CH₃ torsion in chloro(methyl)germane: the A–E splitting

The CH₃ group of chloro(methyl)germane (SMILES [CH3][GeH2][Cl]) turns about its C–Ge bond. In cm⁻¹, on 2π-periodic functions,

H = −5.42 d²/dφ² + V, V = 422(1 − cos 3φ)/2 + (1 − cos 6φ)/2.

V was fitted to MP2/def2-TZVPP energies along a relaxed scan, and F = 5.42 comes from the reduced moment of inertia; the rounded numbers define H.

H mixes the waves exp(imφ) only within a class of m modulo 3. Let E_A and E_E be the lowest levels for m ≡ 0 and m ≡ 1, and bound δ = E_E − E_A. All claims are about this model, not about experiment.

Bounds, including derived ones, are rounded outwards (lower ones down, upper ones up). Widths, ratios and the difference of two Ritz values come from the printed numbers.

With c = cos 3φ, V = 212 − 211c − c² ≥ 0. The positive function exp(bc) has local energy Hψ/ψ = V + 48.78(bc − b²(1 − c²)). At b = 1.35 that is 123.0984 − 145.147c + 87.90155c², least at c = 0.826, so by Barta's inequality both levels are at least 63.18.

In plane waves the diagonal is 5.42m² + 211.5, and m is coupled to m ± 3 by −105.5 and to m ± 6 by −0.25. For E_E keep the 5 waves m = −5, −2, 1, 4, 7, whose diagonal entries are 347, 233.18, 216.92, 298.22, 477.08. The lowest eigenvector of this block is about (0.225, 0.588, 0.682, 0.360, 0.094), and gives E_E ≤ 70.27.

Since V ≥ 0 and E_E ≤ 70.3, on the omitted waves H − E_E is at least the diagonal matrix 5.42m² − 70.3, which is 276.58 at m = −8, 471.7 at m = 10, 585.52 at m = −11 and 845.68 at m = 13, and larger beyond. Eliminating them (a Schur complement) therefore takes at most Σₘ H_am H_mb/(5.42m² − 70.3) from the block, as a matrix in a and b. The corners lose 105.5²/276.58 + 0.25²/585.52 = 40.243 at m = −5 and 105.5²/471.7 + 0.25²/845.68 = 23.596 at m = 7; the off-diagonal entries beside them lose 0.0954 and 0.0559, and the diagonal loses 0.000226 at m = −2 and 0.000132 at m = 4. With 67.63 subtracted from its diagonal, the lowered block has the positive pivots 239.1, 118.9, 55.50, 29.20, 0.80. So E_E ≥ 67.63.

Keeping more waves of least |m| in each class gives:

waves | E_A | E_E | δ | width/final δ | time
1 | ≤ 211.5 | ≤ 217.0 | no bound | – | 1 ms
3 | [33, 85] | [−49, 88] | [−134, 55] | 23000 | 8 ms
5 | [68.23, 69.74] | [67.63, 70.27] | [−2.2, 2.1] | 510 | 20 ms
7 | [68.787, 68.816] | [68.786, 68.847] | [−0.030, 0.060] | 11 | 30 ms
9 | [68.79406, 68.79431] | [68.80234, 68.80300] | [0.00803, 0.00894] | 0.11 | 40 ms
11 | [68.7940997, 68.7941008] | [68.8024581, 68.8024617] | [0.0083573, 0.0083620] | 0.00056 | 70 ms
13 | [68.794099824, 68.794099828] | [68.802458613, 68.802458624] | [0.008358785, 0.008358800] | 1.8×10⁻⁶ | 80 ms

With 1 wave the omitted floor, 48.78 at |m| = 3, is not above the rounded upper bound 211.5, so E_A has no Schur bound. Barta's bound misses E_A by 5.6, or 670 times δ, and the Schur bound overtakes it with 5 waves. The two levels' brackets separate with 9 waves. The difference of two Ritz values is no bound: with 7 waves it is 0.031. For chloro(methyl)germane the splitting is 250.59 to 250.60 MHz, 0.00154 of the free rotor's value 5.42 cm⁻¹.

Changing one thing at a time:

change | waves | E_A | δ | lower end/0.008358785
CD₃ (F = 2.81) | 17 | [50.221, 50.222] | [7.446×10⁻⁵, 7.447×10⁻⁵] | 0.00891
CT₃ (F = 1.94) | 19 | [41.971, 41.972] | [2.453×10⁻⁶, 2.454×10⁻⁶] | 0.000293
cos 6φ term dropped | 13 | [68.533, 68.534] | [0.00843570, 0.00843572] | 1.01
coefficient 422 lowered to 360 | 11 | [63.309, 63.310] | [0.01808, 0.01809] | 2.16
coefficient 422 raised to 490 | 13 | [74.359, 74.360] | [0.003779, 0.003780] | 0.452

Without the term in cos 6φ H is Mathieu's operator with q = 422/48.78 ≈ 8.65109. The deep-well formula 292.68·√(2/π)·q^(3/4)·exp(−4√q) gives 0.009154, which is 1.09 times the certified 0.00843570.

Gaps and ratios use the printed bounds unless stated. Intermediate decimals and uncertified values are each rounded from full precision. The final splitting is the row with 13 waves.